Certifying the spin gap of catechol in the Pariser–Parr–Pople model

The molecule is C₆H₆O₂, with the SMILES Oc1ccccc1O. Its eight heavy atoms, numbered in that order, have one π orbital each, and the eight bonds are 1–2–…–8 and 2–7. The Hamiltonian is H = −t Σ hᵢⱼ + Σ εᵢnᵢ + U Σ nᵢ↑nᵢ↓ + Σ Vᵢⱼ(nᵢ − zᵢ)(nⱼ − zⱼ), where hᵢⱼ = Σσ (c†ᵢσ cⱼσ + h.c.) hops along a bond. Here t = 2.4 eV and U = 8 eV. The site energy εᵢ is −10 eV on oxygens 1 and 8, and 0 elsewhere. The core charge zᵢ is 2 on atoms 1 and 8, and 1 elsewhere. The geometry is idealized as flat, with bonds of 1.4 Å, regular rings and radial bonds from the rings. The last sum has each pair of atoms once. At r Å apart, Vᵢⱼ is the screened form U/(2√(1 + 0.6117r²)) rounded to 0.01 eV, which at the shortest distances gives 2.70 eV at 1.40 Å, 1.87 eV at 2.42 Å and 1.66 eV at 2.80 Å.

For 10 π electrons in this finite lattice model, E(S) is the lowest energy with total spin S. Which spin lies lowest, and by how much?

Bounds are rounded outwards (lower ones down, upper ones up). Gaps and percentages come from the rounded numbers.

The Hückel levels are −10.7415, −10.4685, −4.5245, −2.2883, −2.0166, 2.4826, 2.6165 and 4.9404 eV, so 10 free electrons close a shell below a gap of 4.4992 eV. Atom by atom, the frontier orbitals are (0.15, −0.51, −0.07, 0.45, 0.45, −0.07, −0.51, 0.15) at −2.0166 eV and (0.06, −0.31, 0.57, −0.28, −0.28, 0.57, −0.31, 0.06) at 2.4826 eV.

S | multiplets | free electrons | E(S) ≤ (numerical eigenvector)
0 | 1,176 | −60.08 | −37.617
1 | 1,512 | −55.58 | −34.765
2 | 420 | −50.67 | −31.222
3 | 28 | −41.21 | −25.667

The trial states suggest Δ = E(1) − E(0) ≈ 2.852 eV, but a positive lower bound on Δ needs a lower bound on E(1) above −37.617 eV. We minimize ⟨H⟩ over moments for which ⟨A†B⟩ is a positive semidefinite matrix, and verify the dual solution in interval arithmetic. The sector enters as ⟨A†Z⟩ = 0 for Z = Σnᵢ − 10 and the total Sᶻ − S and S⁺, which annihilate a multiplet's top state. Moments are averaged over the symmetry (1↔8, 2↔7, 3↔6, 4↔5). Rung 0 draws A and B from 1, cᵢσ, nᵢ, nᵢ↑nᵢ↓, cᵢ↑cᵢ↓ and the spins Sᵢ, and each later rung adds a family, all together with adjoints, spin-rotated images and i ↔ j.

rung | added | moments | seconds | E(0) ≥ | E(1) ≥ | Δ ≥ | Δ ≤
0 | – | 116 and 208 | 0.2 | −44.296 | −39.759 | −2.142 | 9.531
1 | nᵢ↓cᵢ↑ on the 8 atoms | 160 and 296 | 0.2 | −39.000 | −36.499 | 1.118 | 4.235
2 | c†c and cc on all 28 pairs (the D, Q and G conditions) | 724 and 1796 | 24 | −37.790 | −34.848 | 2.769 | 3.025
3 | Sᶻᵢcⱼ↑ + S⁻ᵢcⱼ↓ on the 8 bonds | 826 and 2000 | 24 | −37.779 | −34.847 | 2.770 | 3.014
4 | nᵢcⱼ↑ on the 8 bonds | 1010 and 2378 | 28 | −37.771 | −34.845 | 2.772 | 3.006
5 | c†ⱼ↓cᵢ↑cᵢ↓ on the 8 bonds | 1266 and 2890 | 38 | −37.736 | −34.839 | 2.778 | 2.971
6 | Sᶻᵢcₖ↑ + S⁻ᵢcₖ↓ on the 10 pairs i, k two bonds apart | 1673 and 3780 | 71 | −37.686 | −34.834 | 2.783 | 2.921

Rung 1 is the first to prove Δ > 0, and the last bracket is 4.8% as wide as the expected gap. For the other spins, rung 1 without the condition on S⁺ gives E(S) ≥ −32.309 eV for all S ≥ 2. So the ground state is a singlet, and these bounds put every other spin at least 2.783 eV higher. Here the sectors are small enough for verified Cholesky factorizations of H − E. With the numerical eigenvectors they give −37.6178 ≤ E(0) ≤ −37.6177 eV and −34.7656 ≤ E(1) ≤ −34.7655 eV, so 2.8521 ≤ Δ ≤ 2.8523 eV. The differences of each rung's two lower bounds, 2.501, 2.942, 2.932, 2.926, 2.897 and 2.852 eV from rung 1 on, are only estimates. At rung 3, a rotation-invariant mixture with only ⟨S²⟩ ≥ 2 has 826 moments and gives E(1) ≥ −36.140 eV, a loss of 1.293 eV. Keeping Sᶻ = 1 but dropping the condition on S⁺ gives −34.850 eV, a loss of 0.003 eV.

Some uncertified moments at rung 6, beside the symmetry-averaged trial states', are:

moment | S = 0, optimum | S = 0, trial | S = 1, optimum | S = 1, trial
⟨Sᶻ₁⟩ | 0.000 | 0.000 | 0.023 | 0.022
⟨Sᶻ₂⟩ | 0.000 | 0.000 | 0.178 | 0.180
⟨Sᶻ₃⟩ | 0.000 | 0.000 | 0.130 | 0.125
⟨Sᶻ₄⟩ | 0.000 | 0.000 | 0.169 | 0.173
⟨h₁₂⟩ | 0.526 | 0.521 | 0.544 | 0.542
⟨h₂₃⟩ | 1.212 | 1.218 | 0.932 | 0.942
⟨h₂₇⟩ | 1.151 | 1.157 | 0.753 | 0.744
⟨h₃₄⟩ | 1.231 | 1.237 | 0.988 | 0.995
⟨h₄₅⟩ | 1.237 | 1.242 | 0.857 | 0.839
electrons per orbital at −2.2883 | 1.907 | 1.914 | 1.547 | 1.554
electrons per orbital at −2.0166 | 1.907 | 1.916 | 1.400 | 1.394
electrons per orbital at 2.4826 | 0.100 | 0.091 | 0.465 | 0.451
electrons per orbital at 2.6165 | 0.100 | 0.092 | 0.601 | 0.612